The magnetization curve of a spin-(½, ½, 1) Heisenberg strip with three sites, one square and three hexagons per cell

Each cell n ∈ ℤ has spins aₙ, bₙ and cₙ of lengths ½, ½ and 1 (ħ = 1), and

H = H₀ − h Sᶻ_total, with H₀ = Σₙ [aₙ·bₙ + aₙ·cₙ + cₙ·bₙ₊₁ + bₙ·cₙ₊₁ + cₙ·aₙ₊₂].

Bound M, the ground state's Sᶻ per cell, for h ≥ 0.

Bounds on energies, M and h are rounded outwards (lower ones down, upper ones up). Widths come from the printed bounds.

Let e(h) be the ground-state energy per cell. At h = 3.2, the translates of

K = a₂·b₂ + a₂·c₂ + c₁·b₂ + b₁·c₂ + c₁·a₃ − 1.8 aᶻ₂ − 1.4 aᶻ₃ − 1.4 bᶻ₁ − 1.8 bᶻ₂ − 1.6 cᶻ₁ − 1.6 cᶻ₂

add up to H. The lowest sectors of K begin at −4.945 for total Sᶻ = 1 (30 states), −5.241 for 2 (17), −4.898 for 3 (6) and −4.15 for 4 (1). So e(3.2) ≥ −5.241.

Below, L ≤ e comes in the same way from clusters of up to ten spins, with optimized weights. These are separate certificates, which are not printed, and L(3.2) = −4.913 improves on the bound from K. A matrix-product state with ⟨H₀⟩ ≤ ε and magnetization m (both rounded safely) gives e ≤ U = ε − hm, rounded up. Reversing all spins shows that M ≥ 0 for h > 0. A ground state at h is a trial state at h′, so (h′ − h)M ≤ U(h) − L(h′), and the best h′ on each side gives the last column. A cluster certificate proves M = 2 for h > 4.562.

h | ε | m | U | L | proved M
0 | −2.9449 | 0 | −2.9449 | −3.163 | within ±0.40
0.4 | −2.9202 | 0.1165 | −2.9668 | −3.197 | 0 to 0.54
0.8 | −2.834 | 0.2596 | −3.0416 | −3.282 | 0 to 0.66
1.2 | −2.6859 | 0.4076 | −3.175 | −3.42 | 0.01 to 0.81
1.6 | −2.4748 | 0.5583 | −3.368 | −3.609 | 0.14 to 0.93
2 | −2.1957 | 0.7132 | −3.6221 | −3.829 | 0.28 to 1.07
2.4 | −1.8458 | 0.8722 | −3.939 | −4.137 | 0.43 to 1.22
2.8 | −1.418 | 1.0367 | −4.3207 | −4.478 | 0.61 to 1.37
3.2 | −0.9001 | 1.2092 | −4.7695 | −4.913 | 0.79 to 1.50
3.6 | −0.2813 | 1.3911 | −5.2892 | −5.412 | 1.01 to 1.64
4 | 0.4719 | 1.5891 | −5.8845 | −5.967 | 1.21 to 1.79
4.4 | 1.4945 | 1.832 | −6.5663 | −6.599 | 1.49 to 1.96
4.8 | 2.25 | 2 | −7.35 | −7.35 | 2

The trial magnetization rises at every step of this grid until it saturates.

At h = 2.4, the rows 1.2 and 3.2 give (−3.42 + 3.939)/1.2 ≤ M ≤ (−3.939 + 4.913)/0.8. That interval depends on the cluster (a run of sites in the order a₁, b₁, c₁, a₂, …) as follows.

best of up to three clusters of each length, by the sum of both L | L(1.2) | L(3.2) | M(2.4) | width, as a part of saturation | time
b₁…a₃ | −4.089 | −5.241 | 0 to 1.63 | 82% | 0.07 s
c₁…c₃ | −3.505 | −4.99 | 0.36 to 1.32 | 48% | 0.2 s
b₁…c₃ | −3.502 | −4.975 | 0.36 to 1.30 | 47% | 0.6 s
b₁…a₄ | −3.431 | −4.919 | 0.42 to 1.23 | 41% | 0.9 s
first table (up to 10 spins) | −3.42 | −4.913 | 0.43 to 1.22 | 40% | 3 s

The rounded table can't prove an exactly flat plateau, but it limits how wide one can be. A state of magnetization M has ⟨H₀⟩ ≥ L + hM for every row of the first table. To be a ground state it must lie at or below every trial energy, which is possible only between the fields listed here for chosen values of M.

M | ⟨H₀⟩ ≥ | lowest h | highest h
0 | −3.163 | 0 | (−2.6859 + 3.163)/0.4076 ≤ 1.18
1 | −1.678 | (−1.678 + 2.1957)/(1 − 0.7132) ≥ 1.80 | (−0.2813 + 1.678)/(1.3911 − 1) ≤ 3.58